Building Bazley's bound for ¹A₁, ³B₂ and ¹B₂ in LiHe₂⁵⁺ (isosceles triangle with apex angle 120°, R = 0.6 bohr)

Two electrons move in the continuum around fixed nuclei: He(1) and He(2) are each a distance R from Li, at an angle of 120°, where R = 0.6. In atomic units Ĥ = h₁ + h₂ + 1/r₁₂, with h = −∇²/2 − 2/r_He(1) − 3/r_Li − 2/r_He(2). Energies omit the nuclear repulsion, 2·6/0.6 + 4/1.0392 ≈ 23.849. The point group is C2v, with He(1) at (0, 0.52, −0.13), Li at (0, 0, 0.17) and He(2) at (0, −0.52, −0.13). In each of the sectors ¹A₁ (totally symmetric), ³B₂ (transforming like y) and ¹B₂, the levels are E₀ ≤ E₁ ≤ …, with each multiplet counted once. Which configurations carry the lower bound on E₀?

Bounds are rounded outwards (lower ones down, upper ones up). Gaps and percentages come from the printed numbers.

The states of h below −1.18 are counted by the eigenvalues above 1 of its Birman–Schwinger kernel. Expanding that in 1950 Sturmians, with a bound on the rest, shows that eigenvalue number 31 is at most 0.944, so there are only 30: 13×a₁ + 7×b₂ + 7×b₁ + 3×a₂. Gaussian orbitals |i⟩ approximate those, and 5×a₁ + 2×b₂ + a₂ + 2×b₁ more, marked °, allow for correlation. Bounds on their residuals prove h ≥ Σ eᵢ|i⟩⟨i| − 1.18(1 − P), where P projects on all 40. These are the main ones used below, with their radius about the centre of charge, their mean inverse distance from each kind of centre (which shows where they sit) and their e:

orbital | √⟨r²⟩ | ⟨1/r_He(1)⟩ | ⟨1/r_Li⟩ | e
1a₁ | 0.503 | 1.80 | 3.16 | −11.170
1b₂ | 0.811 | 1.90 | 1.48 | −6.626
2a₁ | 0.914 | 1.33 | 1.63 | −5.370
3a₁ | 1.3 | 0.91 | 1.22 | −4.119
4a₁ | 1.5 | 0.97 | 0.85 | −3.038
2b₂ | 1.6 | 0.81 | 0.79 | −2.825
3b₂ | 1.9 | 0.75 | 0.70 | −2.716
7a₁ | 2.6 | 0.50 | 0.61 | −2.078
8a₁ | 3.0 | 0.51 | 0.46 | −1.657
7b₂ | 3.5 | 0.42 | 0.40 | −1.514
13a₁ | 4.4 | 0.31 | 0.36 | −1.248
14a₁° | 1.8 | 1.82 | 1.11 | −0.597
9b₂° | 1.6 | 1.50 | 1.71 | −0.099
17a₁° | 1.8 | 1.16 | 2.04 | 0.133

Without repulsion a configuration has its bare energy, the sum of its e. A state with an electron outside P is only known to lie above −11.170 − 1.18 = −12.350, a ceiling on every bound from these orbitals. Bazley's projection restores part of the repulsion: by Cauchy–Schwarz, 1/r₁₂ is at least the operator that is (Q r₁₂ Q)⁻¹ on a set Q of configurations and 0 elsewhere, so that replacement lowers every level. A bound is set either by an eigenvalue of the matrix inside Q or by something left outside. Q starts from the lowest configuration. Each later step adds the lowest one outside if that holds the bound down, and otherwise the one that gains most at that step. The first few give a certificate: with their bare energies D on a diagonal and a rounded matrix M ≥ Q r₁₂ Q, completing squares in D + M⁻¹ − x leaves as many negative ones as there are eigenvalues below x. That is done with the exact M⁻¹ and shown rounded, without terms under 0.0005, and rounding M and x can leave it a little below the table's row for the same configurations. The conclusions use each table's last row, and not these short certificates.

¹A₁ has 18·19/2 (a₁⊗a₁) + 9·10/2 (b₂⊗b₂) + 9·10/2 (b₁⊗b₁) + 4·5/2 (a₂⊗a₂) = 271 configurations. From above, 256 correlated Gaussians give −20.3725, which leaves 1.9675 to recover from bare (1a₁)².

added to Q | its bare energy | bound set by | E₀ ≥ | recovered
(1a₁)² | −11.170 − 11.170 = −22.340 | Q's matrix | −20.775 | 79.5%
1a₁ 3a₁ | −11.170 − 4.119 = −15.289 | Q's matrix | −20.724 | 82.1%
(1b₂)² | −6.626 − 6.626 = −13.252 | Q's matrix | −20.702 | 83.3%
1a₁ 17a₁° | −11.170 + 0.133 = −11.037 | Q's matrix | −20.683 | 84.2%
1a₁ 7a₁ | −11.170 − 2.078 = −13.248 | Q's matrix | −20.663 | 85.2%
1a₁ 13a₁ | −11.170 − 1.248 = −12.418 | Q's matrix | −20.643 | 86.3%
1a₁ 2a₁ | −11.170 − 5.370 = −16.540 | Q's matrix | −20.628 | 87.0%
all 271 |  | Q's matrix | −20.491 | 94.0%

For the first three, with x = −20.706:

rows of M | rows of M⁻¹, to four decimals | diagonal of D + M⁻¹ − x
0.640  −0.171  0.113 | 1.6442  0.2041  −0.1540 | 0.0102
−0.171  1.277  −0.133 | 0.2041  0.8191  0.0834 | 6.2361
0.113  −0.133  1.030 | −0.1540  0.0834  0.9985 | 8.4525

The quadratic form is about 8.453(v₃ − 0.018v₁ + 0.010v₂)² + 6.235(v₂ + 0.033v₁)² + 0.0006v₁². Outside Q nothing is below 1a₁ 2a₁ at −16.540, so E₀ ≥ −20.706, against the table's −20.702.

³B₂ has 18·9 (a₁⊗b₂) + 9·4 (b₁⊗a₂) = 198 configurations. From above, 256 correlated Gaussians give −16.6558, which leaves 1.1402 to recover from bare 1a₁ 1b₂.

added to Q | its bare energy | bound set by | E₀ ≥ | recovered
1a₁ 1b₂ | −11.170 − 6.626 = −17.796 | Q's matrix | −16.791 | 88.1%
1b₂ 3a₁ | −6.626 − 4.119 = −10.745 | Q's matrix | −16.769 | 90.1%
1a₁ 3b₂ | −11.170 − 2.716 = −13.886 | Q's matrix | −16.757 | 91.1%
1a₁ 9b₂° | −11.170 − 0.099 = −11.269 | Q's matrix | −16.747 | 92.0%
1a₁ 7b₂ | −11.170 − 1.514 = −12.684 | Q's matrix | −16.738 | 92.8%
1b₂ 2a₁ | −6.626 − 5.370 = −11.996 | Q's matrix | −16.733 | 93.2%
1b₂ 17a₁° | −6.626 + 0.133 = −6.493 | Q's matrix | −16.729 | 93.6%
all 198 |  | Q's matrix | −16.675 | 98.3%

For the first three, with x = −16.759:

rows of M | rows of M⁻¹, to four decimals | diagonal of D + M⁻¹ − x
0.996  −0.191  −0.167 | 1.0424  0.1238  0.0874 | 0.0054
−0.191  1.548  0.086 | 0.1238  0.6623  −0.0194 | 6.6763
−0.167  0.086  1.871 | 0.0874  −0.0194  0.5432 | 3.4162

The quadratic form is about 6.676(v₂ + 0.019v₁ − 0.003v₃)² + 3.416(v₃ + 0.026v₁)² + 0.0008v₁². Outside Q nothing is below 1a₁ 2b₂ at −13.995, so E₀ ≥ −16.759, against the table's −16.757.

¹B₂ has 18·9 (a₁⊗b₂) + 9·4 (b₁⊗a₂) = 198 configurations. From above, 256 correlated Gaussians give −16.1888, which leaves 1.6072 to recover from bare 1a₁ 1b₂.

added to Q | its bare energy | bound set by | E₀ ≥ | recovered
1a₁ 1b₂ | −11.170 − 6.626 = −17.796 | Q's matrix | −16.494 | 81.0%
1a₁ 3b₂ | −11.170 − 2.716 = −13.886 | Q's matrix | −16.459 | 83.2%
1a₁ 9b₂° | −11.170 − 0.099 = −11.269 | Q's matrix | −16.414 | 86.0%
1a₁ 7b₂ | −11.170 − 1.514 = −12.684 | Q's matrix | −16.381 | 88.0%
1b₂ 4a₁ | −6.626 − 3.038 = −9.664 | Q's matrix | −16.371 | 88.7%
1b₂ 14a₁° | −6.626 − 0.597 = −7.223 | Q's matrix | −16.363 | 89.2%
1b₂ 8a₁ | −6.626 − 1.657 = −8.283 | Q's matrix | −16.356 | 89.6%
all 198 |  | Q's matrix | −16.282 | 94.2%

For the first three, with x = −16.416:

rows of M | rows of M⁻¹, to four decimals | diagonal of D + M⁻¹ − x
0.769  −0.214  −0.158 | 1.4005  0.1948  0.2232 | 0.0205
−0.214  1.859  −0.280 | 0.1948  0.5840  0.1572 | 3.1140
−0.158  −0.280  1.236 | 0.2232  0.1572  0.8732 | 6.0202

The quadratic form is about 6.020(v₃ + 0.037v₁ + 0.026v₂)² + 3.110(v₂ + 0.061v₁)² + 0.0007v₁². Outside Q nothing is below 1a₁ 2b₂ at −13.995, so E₀ ≥ −16.416, against the table's −16.414.

Taking out of the full Q every configuration with an orbital of one symmetry lowers the bounds by:

orbitals | ¹A₁ | ³B₂ | ¹B₂
a₁ | 1.849 (to bare (1a₁)²) | 1.121 (to bare 1a₁ 1b₂) | 1.514 (to bare 1a₁ 1b₂)
b₂ | 0.053 | 1.121 (to bare 1a₁ 1b₂) | 1.514 (to bare 1a₁ 1b₂)
b₁ | 0.027 | 0.005 | 0.018
a₂ | 0.002 | 0.005 | 0.018

The full bounds took 150 s. In the vector that attains each (uncertified), the slack comes from the projected repulsion and from replacing h by e. Those two parts reach from the unrounded bound up to that vector's own true energy, and so need not add up to the gap to the Gaussians' upper bound. That gap is also given relative to the ionization energy (the ion's ground energy, from a separate trial function, less this level's upper bound: −11.168 + 20.372 = 9.204 for ¹A₁, −11.168 + 16.655 = 5.487 for ³B₂, −11.168 + 16.188 = 5.020 for ¹B₂).

sector | leading weights | true − projected repulsion | ⟨h₁ + h₂⟩ − bare | gap
¹A₁ | (1a₁)² 0.992, 1a₁ 3a₁ 0.0030, 1a₁ 2a₁ 0.0018 | 1.9062 − 1.7844 = 0.1218 | 0.0072 | 0.1185 (1.3%)
³B₂ | 1a₁ 1b₂ 0.996, 1a₁ 3b₂ 0.0015, 1b₂ 3a₁ 0.00066 | 1.1127 − 1.0980 = 0.0147 | 0.0057 | 0.0192 (0.35%)
¹B₂ | 1a₁ 1b₂ 0.987, 1a₁ 3b₂ 0.0070, 1a₁ 9b₂° 0.0026 | 1.5383 − 1.4466 = 0.0917 | 0.0133 | 0.0932 (1.9%)